Casimir inequalities for a spin-(1, ½, 2) Heisenberg strip with three sites, one square and two pentagons per cell

Each cell n ∈ ℤ has spins aₙ, bₙ and cₙ of lengths 1, ½ and 2 (ħ = 1), and

H = Σₙ [aₙ·bₙ − 2 (aₙ·aₙ₊₁ + bₙ·cₙ) + bₙ·cₙ₊₁ + cₙ·bₙ₊₁].

Bound the ground-state energy per cell, e, in exact rationals by adding angular momenta.

Bounds and percentage ranges are rounded outwards (lower ends down, upper ends up), but a fraction's decimal after ≈ is rounded to the nearest. The gap and percentages come from the printed bounds.

Averaged over n, let x = ⟨aₙ·bₙ⟩, y = ⟨aₙ·aₙ₊₁⟩, z = ⟨bₙ·cₙ⟩ and u = ⟨bₙ·cₙ₊₁ + cₙ·bₙ₊₁⟩/2, so that e = x − 2y − 2z + 2u. A block here is two groups of spins, with one coupling inside each and one between them. The pairs in a group of total length A add up to [A(A + 1) − Σs(s + 1)]/2, and groups of lengths A ≥ B have a scalar product in [−B(A + 1), AB]. A block's lowest level, averaged over its images under the lattice's symmetries, is a linear inequality on the means, and a linear program combines these.

Single bonds give x ≥ −1, y ≤ 1, z ≤ 1 and u ≥ −3/2, so e ≥ −1 − 2 − 2 − 3 = −8.

Blocks of three spins:
- b₂·(c₁ + a₂) ≥ −½×(3 + 1), so x + u ≥ −2 (the last optimum had −5/2).
- b₂·(c₁ + c₃) ≥ −½×(4 + 1), so u ≥ −5/4 (was −3/2).
Then e = (x + u) − 2y − 2z + u ≥ −2 − 2 − 2 − 5/4 = −29/4 = −7.25. An optimal point is x = −3/4, y = 1, z = 1, u = −5/4.

Blocks of four spins:
- b₂·(c₁ + a₂ + c₃) ≥ −½×(5 + 1), so x + 2u ≥ −3 (was −13/4).
Then e = (x + 2u) − 2y − 2z ≥ −3 − 2 − 2 = −7. An optimal point is x = −1, y = 1, z = 1, u = −1. Such blocks of five or six gain nothing in x, y, z and u alone.

Bring in the uncoupled p = ⟨aₙ·cₙ₊₁ + cₙ·aₙ₊₁⟩/2, q = ⟨aₙ·bₙ₊₁ + bₙ·aₙ₊₁⟩/2 and r = ⟨cₙ·cₙ₊₂⟩, which must cancel in the end:
- With a₁ + b₁ of length ½ or 3/2, −3 a₂·(a₁ + b₁) + 2 a₁·b₁ is at least −3/2 − 2 = −7/2 or −9/2 + 1 = −7/2, so 2x − 3y − 3q ≥ −7/2.
- With c₁ + a₂ + c₃ of length 0, 1, 2, 3, 4 or 5, 10 b₂·(c₁ + a₂ + c₃) + c₁·a₂ + c₁·c₃ + a₂·c₃ is at least −7, −16, −19, −21, −22 or −22, so 10x + 20u + 2p + r ≥ −22.
- With b₁ + a₂ of length ½ or 3/2, −3 c₁·(b₁ + a₂) + 4 b₁·a₂ is at least −3 − 4 = −7 or −9 + 2 = −7, so −3z − 3p + 4q ≥ −7.
- c₁·c₃ ≤ 2×2, so r ≤ 4.
Then e = (4/53)(2x − 3y − 3q) + (9/106)(10x + 20u + 2p + r) − (94/53)y − (97/53)z + (3/53)(−3z − 3p + 4q) + (16/53)u − (9/106)r ≥ −14/53 − 99/53 − 94/53 − 97/53 − 21/53 − 20/53 − 18/53 = −363/53 ≈ −6.8491. An optimal point is x = −37/106, y = 1, z = 1, u = −5/4, p = 66/53, q = −7/106, r = 4.

All two-group blocks of up to six among nine consecutive spins (ordered a₁, b₁, c₁, a₂, …), with 18 unknowns, give e ≥ −6.7874 from 10 inequalities, a separate certificate that is not printed. The uncoupled p, q and r were picked with hindsight, by trying subsets of the means in this program's certificate.

From above, take products of blocks in which two groups at full length are coupled to their least total spin. The projection theorem gives the moments, and a bond between blocks has their product. Periods of 1, 2 and 3 cells were searched.
- Single spins, repeated every two cells: point a₁, a₂, b₂, c₂ up and b₁, c₁ down. Then x = (−1/2 + 1/2)/2 = 0, y = 1, z = 1 and u = −1, so e ≤ −6.
- Pairs: nothing lower was found.
- Up to five spins: nothing lower was found.

Numerically, locally translation-invariant density matrices on 7 spins certify e ≥ −6.523 (1 s for the best cluster tried), and a matrix-product state of bond dimension 32 certifies e ≤ −6.410 (1 s). The gap between the rational bounds −6.7874 (from all two-group blocks) and −6 is 0.787, about 12% of |e| ≈ 6.410. By the numerical bounds, the rational lower bound's own error is 33 to 48% of that gap.

The matrix-product state has x = −0.1107, y = 0.9906, z = 0.9727, u = −1.1868, p = 0.1292, q = −0.0283 and r = 3.6976 (uncertified). Its excess over −363/53, which includes its own error, is the sum of each inequality's slack times its multiplier:

inequality | slack | multiplier | product
2x − 3y − 3q ≥ −7/2 | 0.3917 | 4/53 | 0.0296
10x + 20u + 2p + r ≥ −22 | 1.1130 | 9/106 | 0.0945
y ≤ 1 | 0.0094 | 94/53 | 0.0167
z ≤ 1 | 0.0273 | 97/53 | 0.0500
−3z − 3p + 4q ≥ −7 | 3.5811 | 3/53 | 0.2027
u ≥ −5/4 | 0.0632 | 16/53 | 0.0191
r ≤ 4 | 0.3024 | 9/106 | 0.0257

These products, from the rounded means, add up to 0.4383.